Two atoms in a one-dimensional trap with a point barrier

Atoms A and B of masses 2 and 3 move on a continuous line, each in a harmonic trap with ħ = ω = 1, at whose centre sits a fixed point barrier C. Pairs repel by gδ(x − x′), with g(AB) = 10, g(AC) = 2 and g(BC) = 1. E is the lowest level of odd parity.

Bounds are rounded outwards (lower ones down, upper ones up). Gaps come from the printed numbers.

In mass-scaled coordinates this is a plane oscillator, where a pair of reduced mass μ makes a δ line of strength γ = g√μ: 10√(6/5) = 10.954 for AB, 2√2 = 2.8284 for AC and 1√3 = 1.7321 for BC. Each ordering fills a wedge of angle φ, with cos²φ = (6/5) × 2/2² = 3/5 (39.232°) for BAC, cos²φ = (6/5) × 3/3² = 2/5 (50.768°) for ABC and φ = 90° for ACB. Free levels are 2, 2, 4, 4, 4, 4, 6, 6, …, and hard cores on all three pairs give 1 + 180°/90.000° in ACB, so 2 ≤ E ≤ 3.

In the free states with (1, 0) and (0, 1) quanta along and across AB, √π V = 10.954 × [[1, 0], [0, 0]] + 2.8284 × [[3/5, 0.4899], [0.4899, 2/5]] + 1.7321 × [[2/5, −0.4899], [−0.4899, 3/5]] ≈ [[13.344, 0.537], [0.537, 2.171]], with eigenvalues 2.145 and 13.370, so first order estimates 2 + 2.145/√π = 3.210, beyond even the hard-core value.

Weinstein weakens each line by letting it act on only n Hermite modes. With G their free resolvent, each negative eigenvalue of 1/γ + G(ε) is a level lifted above ε. Take ε = 2.59 and the mode x exp(−x²/2), which leaves 1.09 for the motion across. On one line G = Γ(−0.295)/2Γ(0.205) = −0.48894. Between lines whose directions differ by θ, √π G = Σⱼ C(2j, j) 4⁻ʲ cos²ʲ⁻¹θ (cos²θ − 2j sin²θ)/(2j + 2 − ε):
AB and AC, θ = 39.232°: √(3/5) × [−1/0.59 − (1/10)/1.41 − (9/40)/3.41 − (81/400)/5.41 − (2457/16000)/7.41 + …], so the whole series gives G = −0.83753
AB and BC, θ = 50.768°: √(2/5) × [−1/0.59 − (2/5)/1.41 − (3/10)/3.41 − (4/25)/5.41 − (77/1000)/7.41 + …], so G = −0.75379
AC and BC, θ = 180° − 90.000°: G = 0 at a right angle.
On AB, AC and BC, 1/γ + G = [[0.09129 − 0.48894, −0.83753, −0.75379], [−0.83753, 0.35355 − 0.48894, 0], [−0.75379, 0, 0.57735 − 0.48894]], with eigenvalues −1.36, −0.015 and 0.932. Of two free levels under 2.59, none can stay, so E ≥ 2.59. At 2.64, [[−0.314, −0.781, −0.711], [−0.781, −0.052, 0], [−0.711, 0, 0.172]] lifts one of two, too few.

Rayleigh–Ritz with polynomials in each wedge's polar coordinates gives upper bounds. Gaps are relative to the shift from 2, about 0.599.
n | trial functions | lower | upper | gap | time
1 | 6 | 2.59 | 2.72 | 22% | 0.13 s
2 | 18 | 2.5991 | 2.6027 | 0.60% | 0.15 s
4 | 60 | 2.599239 | 2.599257 | 0.0030% | 0.18 s
8 | 126 | 2.5992494 | 2.5992526 | 0.00053% | 0.26 s
16 | 270 | 2.59925171 | 2.59925241 | 0.00012% | 0.54 s
So 2.59925171 ≤ E ≤ 2.59925241. Eight modes give 2.544 without AB (whose trial ⟨V⟩ is 0.001), 2.237 without AC (whose trial ⟨V⟩ is 0.100) and 2.183 without BC (whose trial ⟨V⟩ is 0.171).

The same methods enclose the other low levels of this symmetry.
level | free | bounds (lower at n = 8) | all cores hard
second | 2 | [3.809132, 3.809200] | 1 + 180°/50.768° ≈ 4.546 in ABC
third | 4 | [4.521955, 4.521961] | 3 + 180°/90.000° ≈ 5.000 in ACB
fourth | 4 | [4.612831, 4.612838] | 1 + 360°/90.000° ≈ 5.000 in ACB
fifth | 4 | [5.074883, 5.074886] | 1 + 180°/39.232° ≈ 5.588 in BAC
sixth | 4 | [5.73265, 5.73298] | 3 + 180°/50.768° ≈ 6.546 in ABC

Scaling all couplings:
g(AB), g(AC), g(BC) | lower at n = 16 | upper
1, 0.2, 0.1 | 2.1108221 | 2.1108222
5, 1, 0.5 | 2.4076781 | 2.4076785
20, 4, 2 | 2.7653824 | 2.7653833
100, 20, 10 | 2.9482689 | 2.9482693